Exactly solvable pieces for the mixed-spin (1, 2) Heisenberg model on the pendant-spin honeycomb lattice, J = (1, 1)

Spins 1 (A sites) and 2 (B sites) sit on the infinite honeycomb lattice with one extra site hanging from every site. Its 2D cell has four sites (A1, A2, B1, B2), and A2(−1,0) is A2 shifted by (−1,0) cells. Each cell's five bonds form two symmetry classes:
class 1, J₁ = 1: A1–A2, A1–A2(−1,0), A1–A2(0,−1) (making a connected net)
class 2, J₂ = 1: A1–B2, A2–B1 (to the pendant sites, making dimers)
H = Σ J Sᵢ·Sⱼ counts each bond once, with ħ = 1. Bound the ground-state energy per site, e.

Decimal bounds are rounded outwards (lower ones down, upper ones up). Gaps and percentages come from the printed numbers.

Let cₖ be the mean of ⟨S·S⟩ over class k. The classes have 3/4 and 1/2 bonds per site, so e = (3/4)c₁ + (1/2)c₂. An operator inequality on a small piece, averaged over its symmetry copies, constrains c₁ and c₂ in any state. Minimizing e under such constraints gives a lower bound. A piece's sites are numbered as listed, and a sum of spins shares its letter with its quantum number.

Single bonds allow −2 ≤ c₁ ≤ 1 for spins 1 and 1 and −3 ≤ c₂ ≤ 2 for spins 1 and 2, so e ≥ −3, with the optimum c = (−2, −3).

Stars.
(a) On the two-arm star {A1, A2, B2}, K = S₂+S₃ and T = S₁+K give S₁·K = (1/2)T(T+1) − (1/2)K(K+1) − 1, with minimum −4 at (K, T) = (3, 2) (next −3 at (2, 1), then −2 at (1, 0)). Its bonds 1–2 (class 1) and 1–3 (class 2) give c₁ + c₂ ≥ −4, which the last optimum's −5 violates.
(b) On the three-arm star {A1, A2, A2(−1,0), B2}, K = S₂+S₃+S₄ and T = S₁+K give S₁·K = (1/2)T(T+1) − (1/2)K(K+1) − 1, with minimum −5 at (K, T) = (4, 3) (next −4 at (3, 2), then −3 at (2, 1)). Its bonds 1–2, 1–3 (class 1) and 1–4 (class 2) give 2c₁ + c₂ ≥ −5, which the last optimum's −7 violates.
By (a) and (b), e = (1/4)(c₁ + c₂) + (1/4)(2c₁ + c₂) ≥ −1 − 5/4 = −9/4, now at c = (−1, −3).

Trial states give upper bounds.
Put A2 and B2 down and A1 and B1 up in every cell. Then 3 of 3 and 2 of 2 bonds are antiparallel, so c = (−1, −2) and e ≤ −7/4 = −1.75.
On each antiparallel bond, with i up and j down, now apply exp(−2iθ SˣᵢSʸⱼ), and write s = sin θ, u = cos θ. These gates commute, and a partner of spin S shortens a site's mean spin by u^(2S). Summing 2S over a site's partners gives m = 10 (A1, A2) and 2 (B1, B2). With g = uᵐ⁻¹, a gated bond's ⟨S·S⟩ is multiplied by gᵢgⱼ + s(gᵢ + gⱼ):
  c₁ = −u¹⁸ − 2su⁹
  c₂ = −2u¹⁰ − 2su − 2su⁹
At s = 0.14, c ≈ (−1.09295, −2.34491) and e ≤ −1.9921.
Or isolate the bonds {A1, B2} and {A2, B1}, repeated in every cell. Rotation-averaged ground states make all other bonds vanish. So e ≤ (−2 × 3)/4 = −3/2 = −1.5.

Each row keeps the pieces above it, except in the last column. Gaps run from the exact fractions above to the −1.9921 of the gated state, relative to its magnitude.
pieces added | inequalities kept for these pieces (the strongest for each left side) | e ≥ | gap | e ≥ from these and single bonds
single bonds | 4 | −3.0000 | 51% | −3.0000
stars | 4 | −2.2500 | 13% | −2.2500
Of the inequalities kept in all rows together, two aren't printed above, as no bound in the table needs them.

So −2.2500 ≤ e ≤ −1.9921. The gated state leaves slack 0.5621 in (a) and 0.4692 in (b). Multiplied by 1/4 and 1/4, that is 54.5% and 45.5% of the gap of 0.2579. With e ≤ −1.9921, the inequalities above force c₁ ≤ −0.656; c₂ ≤ −0.984.

Varying J₂ alone also uses:
  3c₁ ≥ −4, from equal weights on the three-arm star {A1, A2, A2(−1,0), A2(0,−1)}
  3c₁ + c₂ ≥ −6, from equal weights on the four-arm star {A1, A2, A2(−1,0), A2(0,−1), B2}
The bound is then a broken line:
J₂ | optimal c | e ≥
0 to 1/2 | (−4/3, −2) | −1 − J₂
1/2 to 2 | (−1, −3) | −3/4 − (3/2)J₂